Li²⁺ in a 120° wedge of a ball: hypervirial bounds

In atomic units, H = −½∇² − 3/r acts in the 3D continuum region r < 0.5, 0 < φ < 2π/3, with ψ = 0 at r = 0.5 and ψ = 0 on the flat part of the boundary. The wave function is regular at r = 0. Use moments of the density to locate E, the second level with the angular factor (sin θ)^(3/2) sin(3φ/2), and its force on the wall at r = R = 0.5, meaning −∂E/∂R at fixed potential. Levels are counted within that sector.

Bounds, including intermediate ones, are rounded outwards (lower ones down, upper ones up). Gaps come from the printed numbers.

With r = ½x and e = ½E, u = r × (radial function) obeys −u″ + Qu = eu, where Q = (15/4)/x² − 3/x. Let ∫u² dx = 1 and w = u′(1)². For g(0) = 0, the commutator with g∂ + ∂g gives ⟨Dg⟩ = g(1)w, where Dg = ½g‴ + 2(e − Q)g′ − Q′g. So
  g = x: w = 2e + 3⟨1/x⟩
  g = x²: w = 4e⟨x⟩ − (15/2)⟨1/x⟩ + 9
  g = x³: w = 6e⟨x²⟩ − 12 + 15⟨x⟩
  g = x⁴: w = 8e⟨x³⟩ − (21/2)⟨x⟩ + 21⟨x²⟩
  g = x⁵: w = 10e⟨x⁴⟩ + 27⟨x³⟩
  g = x⁶: w = 12e⟨x⁵⟩ + (45/2)⟨x³⟩ + 33⟨x⁴⟩
  g = x⁷: w = 14e⟨x⁶⟩ + 60⟨x⁴⟩ + 39⟨x⁵⟩
  g = x⁸: w = 16e⟨x⁷⟩ + (231/2)⟨x⁵⟩ + 45⟨x⁶⟩
If Dg > 0 inside and g(1) ≤ 0, the two sides have opposite signs, so no level has that e. Dg is linear in e, so checking two energies excludes all between. The windows below are placed knowing the levels, from local-energy bounds.

g = x − 14x² + 140x³ − 763x⁴ + 1994x⁵ − 2602x⁶ + 1650x⁷ − 406x⁸ has g(1) = 0 and
  x·Dg = e(2x − 56x² + 840x³ − 6104x⁴ + 19940x⁵ − 31224x⁶ + 23100x⁷ − 6496x⁸) + 108 − 1806x + (20223/2)x² − 16023x³ − 4707x⁴ + 13134x⁵ + 17457x⁶ − 18270x⁷.
At e = 32 that is 108 − 1742x + (16639/2)x² + 10857x³ − 200035x⁴ + 651214x⁵ − 981711x⁶ + 720930x⁷ − 207872x⁸, which stays above 1.1 on 0 < x < 1, coming closest near x = 0.71.
At e = 41 that is 108 − 1724x + (15631/2)x² + 18417x³ − 254971x⁴ + 830674x⁵ − 1262727x⁶ + 928830x⁷ − 266336x⁸, which stays above 1.4 on 0 < x < 1, coming closest near x = 0.41.
This excludes 32 ≤ e ≤ 41.

g = 4x − 63x² + 480x³ − 1926x⁴ + 4142x⁵ − 4797x⁶ + 2821x⁷ − 661x⁸ has g(1) = 0 and
  x·Dg = e(8x − 252x² + 2880x³ − 15408x⁴ + 41420x⁵ − 57564x⁶ + 39494x⁷ − 10576x⁸) + 969/2 − 6327x + 27423x² − 40446x³ + (7803/2)x⁴ + 10959x⁵ + (67347/2)x⁶ − 29745x⁷.
At e = 45 that is 969/2 − 5967x + 16083x² + 89154x³ − (1378917/2)x⁴ + 1874859x⁵ − (5113413/2)x⁶ + 1747485x⁷ − 475920x⁸, which stays above 1.5 on 0 < x < 1, coming closest near x = 0.21.
At e = 48 that is 969/2 − 5943x + 15327x² + 97794x³ − (1471365/2)x⁴ + 1999119x⁵ − (5458797/2)x⁶ + 1865967x⁷ − 507648x⁸, which stays above 0.5 on 0 < x < 1, coming closest near x = 0.42.
This excludes 45 ≤ e ≤ 48.

Local-energy bounds show that the second level is the only one between e = 48 and 96, with the next Δ ≈ 63.3 higher. For each degree of g, linear programs extend chains of excluded windows inwards from those two values until the steps become small, each aimed part of the way to the known level and checked exactly. On what is left, any g with g(1) = 1 puts w between the extremes of Dg.
degree | new windows | e ≥ | e ≤ | gap/Δ | w ≥ | w ≤ | seconds
4 | 0 | 48 | 96 | 0.76 | – | – | 0.05
6 | 0 | 48 | 96 | 0.76 | – | – | 0.07
8 | 1 | 48 | 96 | 0.76 | – | – | 0.1
10 | 3 | 59 | 96 | 0.58 | – | – | 0.2
12 | 13 | 63.3 | 66.2 | 0.046 | 133.2 | 138.9 | 0.6
14 | 11 | 64.16 | 64.47 | 0.0049 | 134.92 | 135.52 | 0.7
16 | 12 | 64.289 | 64.313 | 3.8e-4 | 135.175 | 135.222 | 0.9
The best of these give 128.578 ≤ E ≤ 128.626, and the force w/(2R³) = w/0.25 lies between 540.70 and 540.89.

The eigenfunction has e ≈ 64.3, ⟨1/x⟩ ≈ 2.199, ⟨x⟩ ≈ 0.5548 and ⟨x²⟩ ≈ 0.3600 (uncertified), so the first relation reads w ≈ 128.6 + 6.6 ≈ 135.